Testing the harmonic approximation for a cosh-type well on the line

(a) A particle on the line has H = −d²/dx² + V with V = (1/4) cosh²x − 10 sech⁴x (ħ²/2m = 1). E₀ is its lowest energy. Let C be the estimate of E₀ from the harmonic approximation at the minimum of V. Prove or refute the claim E₀ ≥ C.
(b) As in (a), with V = 2 cosh²x − 10 sech⁴x.
(c) As in (a), with V = 9 cosh²x − 10 sech⁴x.

Bounds are rounded outwards (lower ones down, upper ones up), and in the proof C is rounded towards E₀. Gaps and percentages come from the rounded numbers as printed.

(a) The ground state has no node, so work among even states. Put y = sech²x ∈ (0, 1], so that y′ = −2y tanh x, tanh²x = 1 − y and V = 1/(4y) − 10y².

V is least at x = 0, where V ≈ −39/4 + (81/4)x², a 1-dimensional oscillator. So C = −39/4 + (9/2) = −21/4 = −5.25.

The state ψ = (sech x)^a has ⟨yⁿ⁺¹⟩/⟨yⁿ⟩ = 2(a + n)/(2a + 2n + 1), and kinetic energy a²/(2a + 1). So ⟨H⟩ = a²/(2a + 1) + (2a − 1)/(8(a − 1)) − 40a(a + 1)/((2a + 1)(2a + 3)), which has a minimum near a = 3.43, and a = 3 gives E₀ ≤ 9/7 + 5/16 − 160/21 = −289/48 < −6.02. That is less than C, so the claim is false.

A valid lower bound. For real W(x), integrating ‖ψ′ + Wψ‖² by parts gives H = A†A + U, with A = d/dx + W and U = V + W′ − W². As A†A ≥ 0, E₀ ≥ inf U, and a number lies under U if the difference can be written with no negative term. With W = a tanh x, U = 1/(4y) − a² + (a² + a)y − 10y², and inf U is largest near a = 3.16. For W = (19/6) tanh x,
  W′ = 19y/6 and W² = 361/36 − 361y/36
  U = 1/(4y) − 361/36 + 475y/36 − 10y²
  y(U + 20/3) = 1/4 − 121y/36 + 475y²/36 − 10y³ = (y − 3/20)²(46559/4644 − 10y) + (196/1161)(y − 213/560)² ≥ 0
so E₀ ≥ −20/3 > −6.67.

So −6.67 ≤ E₀ ≤ −6.02, a gap of 18% of the zero-point energy (3.70). Numerically (uncertified) E₀ ≈ −6.048. On the same scale the lower bound misses it by 17%, and the upper by 0.76%. C = −5.25 lies above the numerical E₀ by 22% of that scale.

(b) Put y = sech²x ∈ (0, 1], so that y′ = −2y tanh x, tanh²x = 1 − y and V = 2/y − 10y².

V is least at x = 0, where V ≈ −8 + 22x², a 1-dimensional oscillator. So C = −8 + √22 > −3.3096.

The state ψ = (sech x)^a has ⟨yⁿ⁺¹⟩/⟨yⁿ⟩ = 2(a + n)/(2a + 2n + 1), and kinetic energy a²/(2a + 1). So ⟨H⟩ = a²/(2a + 1) + (2a − 1)/(a − 1) − 40a(a + 1)/((2a + 1)(2a + 3)), which has a minimum near a = 3.95, and a = 4 gives E₀ ≤ 16/9 + 7/3 − 800/99 = −131/33 < −3.9696. That is less than C, so the claim is false.

A valid lower bound. With W = a tanh x, U = 2/y − a² + (a² + a)y − 10y², and inf U is largest near a = 3.88. For W = (31/8) tanh x,
  W′ = 31y/8 and W² = 961/64 − 961y/64
  U = 2/y − 961/64 + 1209y/64 − 10y²
  y(U + 33/8) = 2 − 697y/64 + 1209y²/64 − 10y³ = (1 − y)[10(y − 569/1280)² + 3919/163840] ≥ 0
so E₀ ≥ −33/8 = −4.125.

So −4.1250 ≤ E₀ ≤ −3.9696, a gap of 3.9% of the zero-point energy (4.03). Numerically (uncertified) E₀ ≈ −3.97087. On the same scale the lower bound misses it by 3.8%, and the upper by 0.032%. C ≈ −3.30958 lies above the numerical E₀ by 16% of that scale.

(c) Put y = sech²x ∈ (0, 1], so that y′ = −2y tanh x, tanh²x = 1 − y and V = 9/y − 10y².

V is least at x = 0, where V ≈ −1 + 29x², a 1-dimensional oscillator. So C = −1 + √29 > 4.385.

The state ψ = (sech x)^a has ⟨yⁿ⁺¹⟩/⟨yⁿ⟩ = 2(a + n)/(2a + 2n + 1), and kinetic energy a²/(2a + 1). So ⟨H⟩ = a²/(2a + 1) + 9(2a − 1)/(2(a − 1)) − 40a(a + 1)/((2a + 1)(2a + 3)), which has a minimum near a = 5.21, and a = 5 gives E₀ ≤ 25/11 + 81/8 − 1200/143 = 4583/1144 < 4.007. That is less than C, so the claim is false.

A valid lower bound. With W = (a + by) tanh x, U = 9/y − a² + (a² − 2ab + a − 2b)y + (2ab − b² + 3b − 10)y² + b²y³, and inf U is largest near a = 5.34 and b = −0.395. For W = (43/8 − 7y/16) tanh x,
  W′ = 25y/4 − 21y²/16 and W² = 1849/64 − 1075y/32 + 1253y²/256 − 49y³/256
  U = 9/y − 1849/64 + 1275y/32 − 4149y²/256 + 49y³/256
  y(U − 63/16) = 9 − 2101y/64 + 1275y²/32 − 4149y³/256 + 49y⁴/256 = (1 − y)[(y − 3/4)²(8053/512 − 49y/256) + (1251/8192 − 523y/4096)] ≥ 0
so E₀ ≥ 63/16 > 3.937.

So 3.937 ≤ E₀ ≤ 4.007, a gap of 1.4% of the zero-point energy (5.00). Numerically (uncertified) E₀ ≈ 3.9955. On the same scale the lower bound misses it by 1.2%, and the upper by 0.23%. C ≈ 4.3852 lies above the numerical E₀ by 7.8% of that scale.